42 bosons on Haldane's sphere at 2l = 12 with Coulomb repulsion

N = 42 bosons share the 13 orbitals of one Landau level on a sphere, a finite shell with l = 6. That is the value 2l = (1/3) N − 2 of the Read–Rezayi ν = 3 state. With n_m the number of pairs of angular momentum 2l − m (m even), and Haldane's pseudopotentials V_m as coefficients,
H = 0.9542 n₀ + 0.3729 n₂ + 0.2844 n₄ + 0.2465 n₆ + 0.2267 n₈ + 0.2163 n₁₀ + 0.2123 n₁₂.
These are the rounded values for 1/r (in units of e²/εℓ) in the n = 0 Landau level, with r the chord in magnetic lengths ℓ and radius √6. There is no neutralizing background. Bound the ground-state energy E.

Bounds are rounded outwards (lower ones down, upper ones up), and the certificate's constant down. Gaps come from the printed numbers.

The 7 numbers n_m ≥ 0 sum to 861. Spread evenly over the pair states they give 407.41, the mean energy of all 3.4×10¹¹ states. The occupations 0 12 0 0 0 0 18 0 0 0 0 12 0 of the L_z orbitals give E ≤ 352.81. An unrestricted condensate (90 ms) gives E ≤ 356.00. Gaps to the best upper bound are given as shares of the 54.60 gained below that mean.

Minimizing ⟨H⟩ over mean n_m, under conditions that every state obeys, bounds E from below. The rank-k density multipole has the square G_k = 42 + 2 Σ R_k(m) n_m ≥ 0, where the 6j symbol in R_k(m) = 13(−1)^m{6 6 12−m; 6 6 k} makes it a polynomial in x = (12 − m)(13 − m)/84 − 1: R₁ = x, R₂ = (84 x² + x − 28)/55.
With G₁ alone, the minimum 264.82 has n₂ ≈ 225.47 and n₄ ≈ 635.53, where R₁ ≈ 0.310, −0.143 and G₁ = 0. Dually, with rounded multipliers, every V_m ≥ 0.3123 + 0.1956 R₁, and Σ R_k n_m ≥ −21, so E ≥ 861·0.3123 − 21·0.1956 ≥ 264.78.
With G₁ and G₂ alone, the minimum 285.16 has n₂ ≈ 628.79, n₄ = 735/38 and n₁₂ ≈ 212.86, where R₂ ≈ −0.357, −0.481, 1.000 and G₁ = G₂ = 0. Dually, again with rounded multipliers, every V_m ≥ 0.3369 + 0.1804 R₁ + 0.0558 R₂, so E ≥ 861·0.3369 − 21·0.2362 ≥ 285.11.
With G₁, …, G₃ alone, the minimum 336.18 has n₀ ≈ 113.13, n₂ ≈ 376.34, n₆ ≈ 185.62 and n₈ ≈ 185.91, where R₃ ≈ 0.393, −0.429, 0.455, 0.062 and G₁ = G₂ = G₃ = 0.
With G₁, …, G₄ alone, the minimum 339.17 has n₀ ≈ 120.63, n₂ ≈ 349.42, n₆ ≈ 302.00, n₈ ≈ 31.13 and n₁₂ ≈ 57.83, where R₄ ≈ 0.208, −0.034, −0.267, −0.367, 1.000 and G₁ = G₂ = G₃ = G₄ = 0.
Each row gives the bound, and the multipole that its minimum violates most, both from unrounded n_m.
conditions | E ≥ | gap | worst multipole | time
G_k, k ≤ 1 | 264.82 | 161% | G₂ = −730 | <1 ms
G_k, k ≤ 2 | 285.16 | 124% | G₃ = −915 | <1 ms
G_k, k ≤ 3 | 336.18 | 30% | G₄ = −172 | <1 ms
G_k, k ≤ 4 | 339.17 | 25% | all ≥ 0 | <1 ms
Onsager's choice, subtracting the potential's own multipole expansion, gives 332.39 (gap 37%).

A rounded certificate for the full linear program subtracts
0.183 G₁ + 0.1326 G₂ + 0.0676 G₃ + 0.0174 G₄
from H, leaving the constant −16.82520 and pair energies ≥ 0.41343. So E ≥ 861·0.41343 − 16.82520 ≥ 339.13. The best trial state's excess of 13.68 over that sits, by unrounded values, in G₁ (37%), G₂ (33%), G₃ (21%), G₄ (5%) and n₄ (4%). The unrounded certificate, which isn't printed, proves the stronger 339.17.

In all, 339.17 ≤ E ≤ 352.81, with the lower bound from the unrounded certificate.

The mean n_m at each optimum, and the structure factor from all the unrounded n_m (uncertified):
m | x | spread evenly | linear program | best trial
0 | 0.86 | 236.54 | 120.63 | 144.87
2 | 0.31 | 198.69 | 349.42 | 310.49
4 | −0.14 | 160.85 | 0 | 42.61
6 | −0.50 | 123.00 | 302.00 | 262.43
8 | −0.76 | 85.15 | 31.13 | 34.29
10 | −0.93 | 47.31 | 0 | 32.39
12 | −1.00 | 9.46 | 57.83 | 33.92
G_k/42 for k = 1, …, 12, linear program: 0, 0, 0, 0, 2.51, 15.66, 1.70, 1.59, 0.76, 9.70, 1.92, 4.55.
Best trial: 0.66, 0.81, 1.00, 0.89, 3.00, 12.18, 3.16, 0.92, 2.85, 7.48, 2.80, 4.36.

Adding ⟨H⟩ ≤ 352.81 and extremizing each quantity proves that every ground state has 120.62 ≤ ⟨n₀⟩ ≤ 156.65, 161.59 ≤ ⟨n₂⟩ ≤ 362.43, ⟨G₆⟩ ≤ 713.35 and G₁ ≤ 74.6. As L(L + 1) = 42 G₁, its angular momentum is L ≤ 55, out of a possible 252.